Moment hierarchy for the mixed-field Ising antiferromagnet on a 1/3-depleted triangular lattice, J = (0.3, 1, 1, 0.2), g = 1, h = 0.2

Spins 1/2 with Pauli matrices X, Y, Z sit on an infinite triangular lattice with 1/3 of its sites removed. Its 2D cell has eight sites (A1 to A4, B1 to B4), and B3(0,1) is B3 shifted by (0,1) cells. Each cell's 14 bonds form four symmetry classes:
class 1, J₁ = 0.3: A1–B2, A2–B4, A3–B1, A4–B3 (making dimers)
class 2, J₂ = 1: A1–A3, A2–A4 (making dimers)
class 3, J₃ = 1: A1–B1, A2–B3, A3–B2, A4–B4 (making dimers)
class 4, J₄ = 0.2: A1–B3(0,1), A2–B1, A3–B4(1,0), A4–B2(−1,−1) (making dimers)
H = Σ J ZᵢZⱼ − h Σ Xᵢ − g Σ Zᵢ counts each bond once, with g = 1 and h = 0.2. Bound the ground-state energy per site, e.

Bounds and proved ranges are rounded outwards (lower ends down, upper ends up), and a tiny safety margin can shift even round values. Gaps and percentages come from the printed numbers.

Let z₁, z₂, z₃, z₄ be the means of ⟨ZZ⟩ over each class, x(A), x(B) those of ⟨X⟩ over each letter's sites and m(A), m(B) those of ⟨Z⟩ over each letter's sites. Then e = 0.15 z₁ + 0.25 z₂ + 0.5 z₃ + 0.1 z₄ − 0.1 x(A) − 0.1 x(B) − 0.5 m(A) − 0.5 m(B). Squares give a first bound. Products are symmetrized, so that anticommuting strings cancel, and a string outside H is bounded by ±1.
Call A1 site 0 and B2, A3, B1, B3(0,1) sites 1 to 4, with T₁ = Z₀Z₁, T₂ = Z₀Z₂, T₃ = Z₀Z₃, T₄ = Z₀Z₄, T₅ = X₀ and T₆ = Z₀. For V = 1.51 + 0.86 T₂ + T₃ − 0.33 T₅ − 0.63 T₆,
  0 ≤ V² = 2.2801 + 2.5972 T₂ + 3.02 T₃ − 0.9966 T₅ − 1.9026 T₆ + 0.7396 T₂² + 1.72 T₂T₃ − 0.5676 T₂T₅ − 1.0836 T₂T₆ + T₃² − 0.66 T₃T₅ − 1.26 T₃T₆ + 0.1089 T₅² + 0.4158 T₅T₆ + 0.3969 T₆².
On average T₂ = z₂, T₃ = z₃, T₅ = x(A), T₆ = m(A), T₂² = 1, T₂T₃ = z₁, T₂T₅ = 0, T₂T₆ = m(A), T₃² = 1, T₃T₅ = 0, T₃T₆ = m(B), T₅² = 1, T₅T₆ = 0 and T₆² = 1, so 1.72 z₁ + 2.5972 z₂ + 3.02 z₃ − 0.9966 x(A) − 2.9862 m(A) − 1.26 m(B) ≥ −4.5255.
Call B1 site 0 and A3, A1, A2 sites 1 to 3, with T₁ = Z₀Z₁, T₂ = Z₀Z₂, T₃ = Z₀Z₃, T₄ = X₀ and T₅ = Z₀. For V = −1.37 + 0.07 T₁ − 0.53 T₂ − 0.26 T₃ + 0.27 T₄ + T₅,
  0 ≤ V² = 1.8769 − 0.1918 T₁ + 1.4522 T₂ + 0.7124 T₃ − 0.7398 T₄ − 2.74 T₅ + 0.0049 T₁² − 0.0742 T₁T₂ − 0.0364 T₁T₃ + 0.0378 T₁T₄ + 0.14 T₁T₅ + 0.2809 T₂² + 0.2756 T₂T₃ − 0.2862 T₂T₄ − 1.06 T₂T₅ + 0.0676 T₃² − 0.1404 T₃T₄ − 0.52 T₃T₅ + 0.0729 T₄² + 0.54 T₄T₅ + T₅².
On average T₁ = z₁, T₂ = z₃, T₃ = z₄, T₄ = x(B), T₅ = m(B), T₁² = 1, T₁T₂ = z₂, T₁T₃ ≥ −1, T₁T₄ = 0, T₁T₅ = m(A), T₂² = 1, T₂T₃ ≤ 1, T₂T₄ = 0, T₂T₅ = m(A), T₃² = 1, T₃T₄ = 0, T₃T₅ = m(A), T₄² = 1, T₄T₅ = 0 and T₅² = 1, so −0.1918 z₁ − 0.0742 z₂ + 1.4522 z₃ + 0.7124 z₄ − 0.7398 x(B) − 1.44 m(A) − 2.74 m(B) ≥ −3.6152.
Multiplying by 0.1001 and 0.136 and adding gives e ≥ −0.94467 + R, with the remainder R = 0.00392 z₁ + 0.00012 z₂ + 0.0002 z₃ + 0.00312 z₄ − 0.00025 x(A) + 0.00062 x(B) − 0.00525 m(A) − 0.00124 m(B) (rounded away from zero). Since z₁ ≥ −1, z₂ ≥ −1, z₃ ≥ −1, z₄ ≥ −1, x(A) ≤ 1, x(B) ≥ −1, m(A) ≤ 1 and m(B) ≤ 1, R ≥ −0.01472. So e ≥ −0.9594.

Any state bounds e from above. These repeat a unit along the given cell vectors, perhaps with commuting or disjoint gates on top, so that interval arithmetic can evaluate them on the infinite lattice.
optimized unit | repeated by | e ≤
16 unentangled spins | (2,0) (0,1) | −0.7916
16 spins with 28 commuting gates exp(−iθSᶻSᶻ), one a bond, in local axes | (2,0) (0,1) | −0.7941
one 16-site cluster | (1,1) (1,−1) | −0.7955
one 16-site cluster joined by four 4-site gates | (2,0) (0,1) | −0.7961

The matrix ⟨P†Q⟩ over any list of operators is positive semidefinite in every state. A ground state averaged over symmetries keeps its energy, so entries can be equated under translations and 4 point operations, and many vanish or coincide by spin symmetries and time reversal. Optimizing over the remaining entries, or moments, is a semidefinite program, whose dual certificate is verified in interval arithmetic. Lists are centred on A1 and B1, with 1 included, and reach is the sum of an operator's sites' distances from the centre, in bonds. For example, with A1, B2, A3, B1 as sites 0 to 3, the matrix's real part includes
P \ Q | Z₀ | Z₁ | Z₂ | Z₃ | iY₀
Z₀ | 1 | z₁ | z₂ | z₃ | x(A)
Z₁ | z₁ | 1 | z₃ | ⟨Z₁Z₃⟩ | 0
Z₂ | z₂ | z₃ | 1 | z₁ | 0
Z₃ | z₃ | ⟨Z₁Z₃⟩ | z₁ | 1 | 0
iY₀ | x(A) | 0 | 0 | 0 | 1

rung | operators added (how many at each centre) | moments | e ≥ | relative gap to −0.7961 | seconds
1 | X, Y, Z to reach 1 (15+12); H's own bond strings to reach 1 (4+3) | 74 | −0.8043 | 1.0% | <0.1
2 | X, Y, Z to reach 2 (30+30); H's own bond strings to reach 4 (12+13) | 398 | −0.8037 | 0.95% | <0.1
3 | other Pauli strings on bonds to reach 2 (48+32) | 1134 | −0.7982 | 0.26% | 0.5
4 | X, Y, Z to reach 4 (99+99); H's own bond strings to reach 8 (48+49) | 4014 | −0.7977 | 0.20% | 13
Three-spin products live on connected triples.

Starting from rung 3's −0.7982, each group of operators is either dropped or extended by one shell, and the extensions' gains were used to choose rung 4:
operators | e ≥ if dropped | next reach (how many) | moments | e ≥ if extended
X, Y, Z | −0.8009 | 3 (63+54) | 1935 | −0.7979
H's own bond strings | −0.7984 | 5 (24+21) | 1483 | −0.7980
other Pauli strings on bonds | −0.8037 | 3 (88+88) | 2894 | −0.7979
products of spins two steps apart | absent | 2 (81+72) | 2875 | −0.7978
three-spin products | absent | 2 (162+81) | 2850 | −0.7978
Dropping other Pauli strings on bonds costs most, 0.0055 or 262% of that rung's gap.

Rung 4 raises the −0.9594 worked out above to −0.7977, with a separate certificate that isn't printed. So −0.7977 ≤ e ≤ −0.7961. Diagonalizing 16 sites with periods (2,0) (0,1) gives an uncertified −0.7969. Minimizing and maximizing a mean under rung 3 and e ≤ −0.7961 bounds it too.
symmetry-averaged mean | rung 4, uncertified | best trial state | proved range
z₁ | 0.165 | 0.172 | 0.042 to 0.303
z₂ | −0.913 | −0.922 | −0.966 to −0.830
z₃ | −0.223 | −0.223 | not run
z₄ | −0.211 | −0.209 | not run
x(A) | 0.333 | 0.302 | not run
x(B) | 0.433 | 0.440 | not run
m(A) | −0.026 | −0.023 | not run
m(B) | 0.796 | 0.794 | 0.668 to 0.903
ZZ on A1–A4(0,1) (2 steps) | −0.571 | not run | −0.922 to −0.079
ZZ on A1–A2 (2 steps) | 0.580 | not run | 0.093 to 0.924
ZZ on A1–B2(−1,0) (3 steps) | 0.110 | not run | −0.205 to 0.356
ZZ on A1–B4(1,1) (3 steps) | 0.117 | not run | not run
ZZ on A1–A3(−1,0) (4 steps) | −0.555 | not run | not run

At other values of h, rung 3 and a state with commuting gates, its repeating unit and angles chosen afresh for each row, give these bounds, beside some of the rung's uncertified means:
h | e ≥ | e ≤ | relative gap | x(A) | x(B) | ZZ on A1–A4(0,1)
0 | −0.7501 | −0.7499 | 0.027% | 0.00 | 0.00 | 0.01
0.4 | −0.8930 | −0.8796 | 1.5% | 0.58 | 0.52 | −0.34
0.6 | −1.0157 | −1.0077 | 0.79% | 0.73 | 0.61 | −0.17
1 | −1.3168 | −1.3120 | 0.37% | 0.87 | 0.77 | −0.03